Weighted cluster bounds for the t–J model on the trimerized chain at n = 1/2

Spin-½ electrons move on an infinite one-dimensional lattice with sites A, B and C in each cell, and the operators c are projected so that no site is doubly occupied. Each cell's bonds, with the far end's cell offset in brackets, are of two types:
  α (in trimers): A–B, B–C, with t = 1, J = 0.2
  β (between trimers): C–A(1), with t = 0.5, J = 0.05
Each site has two bonds.

  H = Σ_bonds [−t T_ij + J(S_i·S_j − (1/4) n_i n_j)],

with T_ij = Σ_σ (c†_iσ c_jσ + h.c.), n_i = n_i↑ + n_i↓ and S_i the spin at i. There are n = 1/2 electrons per site, or 3/2 per cell, and e is the ground-state energy per site. How well do clusters of 2 to 10 sites bound e from below?

Bounds are rounded outwards (lower ones down, upper ones up). Unless stated otherwise, gaps and percentages come from the printed numbers.

Single bonds. First write H as a sum of two-site operators h.
  α, 2 per cell (1 = A, 2 = B): h = −T_12 + 0.2 S_1·S_2 − 0.05 n_1 n_2. With N = 0 to 2 electrons the lowest levels are 0, −1 and −0.2.
  β, 1 per cell (1 = C, 2 = A): h = −0.5 T_12 + 0.05 S_1·S_2 − 0.0125 n_1 n_2. The levels are 0, −0.5 and −0.05.
The minima add, so e ≥ [2 × (−1) − 0.5]/3 ≥ −0.8334.

Upper bounds come from trial states. Uncorrelated sites, filled at random, have energy −3/320. A Fermi sea with one fixed spin direction on each site (a net spin of 0.25 per site) gives e ≤ −0.54088. Matrix-product states of bond dimension 16, 40 and 100 give e ≤ −0.55557, −0.55613 and −0.55624. A gap is the distance from a lower bound to −0.55624, relative to the energy −3/320 + 0.55624 ≈ 0.54687 gained over the uncorrelated sites.

Anderson's clusters. Averaging a ground state over the lattice's symmetries keeps its energy and gives equivalent terms equal means. The equivalent sites are A ~ C. So if a cluster operator h has the same total coefficient, for each type of term, as one cell of H − μ Σ n_i, then 3e − 1.5μ = ⟨h⟩, which is at least the lowest level λ of h over all sectors of particle number and Sᶻ. Each bound has its own best μ, and a cluster's means refer to a mixture of the lowest states of h with the right density. The table gives the lower bound on e when each total is shared equally, and when the shares are optimized. Sites are named by position, so B1 is site B of cell 1.
row | sites | bonds | largest sector | equal weights | optimized | gap | seconds
(a) | B0 C0 A1 | 1α 1β | 6 | −0.69346 | −0.69334 | 25% | <0.1
(b) | B0 C0 A1 B1 | 2α 1β | 12 | −0.69325 | −0.69325 | 25% | <0.1
(c) | A0 B0 C0 A1 B1 | 3α 1β | 30 | −0.59287 | −0.57863 | 4.1% | 0.2
(d) | A0 B0 C0 A1 B1 C1 | 4α 1β | 90 | −0.59675 | −0.57756 | 3.9% | 0.1
(e) | B0 C0 A1 B1 C1 A2 B2 | 4α 2β | 210 | −0.60883 | −0.57077 | 2.7% | 0.3
(f) | A0 B0 C0 A1 B1 C1 A2 B2 | 5α 2β | 560 | −0.59093 | −0.56781 | 2.1% | 2
(g) | A0 B0 C0 A1 B1 C1 A2 B2 C2 | 6α 2β | 1680 | −0.57036 | −0.56293 | 1.2% | 1
(h) | B0 C0 A1 B1 C1 A2 B2 C2 A3 B3 | 6α 3β | 4200 | −0.59839 | −0.56439 | 1.5% | 8
With equal weights (d), (e) and (h) each lose to some smaller cluster. Optimized, (f) with 8 sites beats every equal-weight row.

Number the sites as listed, from 1. Row (a) has bonds α 12, β 23. Its optimized weights, at μ = −0.096, round to
  h = −2 T_12 − 0.5 T_23 + 0.4 S_1·S_2 + 0.05 S_2·S_3 − 0.1 n_1 n_2 − 0.0125 n_2 n_3 + 0.16 n_2 + 0.032 n_3 + 0.096 n_1.
With 0, 1, 2, … electrons the lowest levels are about 0.00, −1.936, −1.936, −0.13. The proved minimum gives e ≥ [−1.93622 − 0.096 × 1.5]/3 ≥ −0.69341. A separate certificate, not shown, has less rounded coefficients, and its own minimum over all particle numbers gives −0.69334.

Row (c) has bonds α 12 23 45, β 34. Its optimized weights, at μ = −0.1, round to
  h = −0.68 T_12 − T_23 − 0.32 T_45 − 0.5 T_34 + 0.13 S_1·S_2 + 0.1 S_2·S_3 + 0.17 S_4·S_5 + 0.05 S_3·S_4 − 0.01 n_1 n_2 − 0.12 n_2 n_3 + 0.03 n_4 n_5 − 0.0125 n_3 n_4 + 0.04 n_1 + 0.11 n_3 + 0.05 n_4 + 0.08 n_2 + 0.02 n_5.
The levels are about 0.00, −1.20, −1.586, −1.585, −1.25, −0.06. The proved minimum gives e ≥ [−1.58634 − 0.1 × 1.5]/3 = −0.57878. A separate certificate with less rounded coefficients gives −0.57863.

Row (d) has bonds α 12 23 45 56, β 34. Its optimized weights, at μ = 0, round to
  h = −0.69(T_12 + T_56)/2 − 1.31(T_23 + T_45)/2 − 0.5 T_34 + 0.12(S_1·S_2 + S_5·S_6)/2 + 0.28(S_2·S_3 + S_4·S_5)/2 + 0.05 S_3·S_4 − 0.03(n_1 n_2 + n_5 n_6)/2 − 0.07(n_2 n_3 + n_4 n_5)/2 − 0.0125 n_3 n_4 − 0.06(n_1 + n_6)/2 + 0.06(n_3 + n_4)/2.
The levels are about 0.00, −0.98, −1.58, −1.733, −1.693, −1.20, −0.34. The proved minimum gives e ≥ −1.73268/3 = −0.57756.

Row (g) has bonds α 12 23 45 56 78 89, β 34 67. In its certificate, at μ = −0.1, h is the sum over rows of the coefficient times the average of the operators.
operators | equal share | mean at equal shares (uncertified) | optimized coefficient, rounded
T_ij on α bonds, total −2:
  T_12, T_89 | 1/3 | 0.80 | −0.32
  T_23, T_78 | 1/3 | 0.58 | −0.55
  T_45, T_56 | 1/3 | 0.65 | −1.13
S_i·S_j on α bonds, total 0.4:
  S_1·S_2, S_8·S_9 | 1/3 | −0.06 | 0.02
  S_2·S_3, S_7·S_8 | 1/3 | −0.12 | 0.16
  S_4·S_5, S_5·S_6 | 1/3 | −0.06 | 0.22
n_i n_j on α bonds, total −0.1:
  n_1 n_2, n_8 n_9 | 1/3 | 0.09 | −0.03
  n_2 n_3, n_7 n_8 | 1/3 | 0.18 | −0.01
  n_4 n_5, n_5 n_6 | 1/3 | 0.15 | −0.06
n_i on A and C, total 0.2:
  n_1, n_9 | 1/3 | 0.49 | 0.02
  n_3, n_7 | 1/3 | 0.50 | 0.07
  n_4, n_6 | 1/3 | 0.49 | 0.11
n_i on B, total 0.1:
  n_2, n_8 | 2/3 | 0.52 | 0.04
  n_5 | 1/3 | 0.51 | 0.06
The terms that leave no choice add −0.5(T_34 + T_67)/2 + 0.05(S_3·S_4 + S_6·S_7)/2 − 0.0125(n_3 n_4 + n_6 n_7)/2.
The levels are about 0.00, −0.79, −1.16, −1.44, −1.539, −1.538, −1.45, −1.17, −0.83, −0.05. The proved minimum gives e ≥ [−1.53945 − 0.1 × 1.5]/3 = −0.56315. A separate certificate with less rounded coefficients gives −0.56293. Equal weights let ⟨T_12⟩ exceed ⟨T_23⟩ by 0.22, and the optimum brings both to about 0.68.

Reweighting (g) gains 0.00743, or 53% of its gap at equal weights. By the unrounded bounds of separate runs, reweighting only T_ij gives 89% of that gain, only n_i n_j gives 36%, only S_i·S_j gives 22% and only n_i gives 1%. Reweighting all but T_ij gives 75%, all but n_i n_j gives over 99%, all but S_i·S_j gives 92% and all but n_i gives 99%.

The gap 0.00669 of (g) splits among the terms of H by the difference of their uncertified means:
term | coefficient per site | mean in the bound | in the best trial state | part of the gap
T_ij on α bonds | −2/3 | 0.68426 | 0.68355 | 0.00047
T_ij on β bonds | −1/6 | 0.54084 | 0.50584 | 0.00583
S_i·S_j on α bonds | 2/15 | −0.07531 | −0.07284 | 0.00033
Three smaller terms, not listed, make up 0.00004. These approximate parts add up to 0.00667.

Result: −0.56293 ≤ e ≤ −0.55624, a gap of 1.2%. The lower bound comes from the separate certificate for row (g). The best mean-field energy found, −0.54088, is too high by 0.01536 to 0.02205.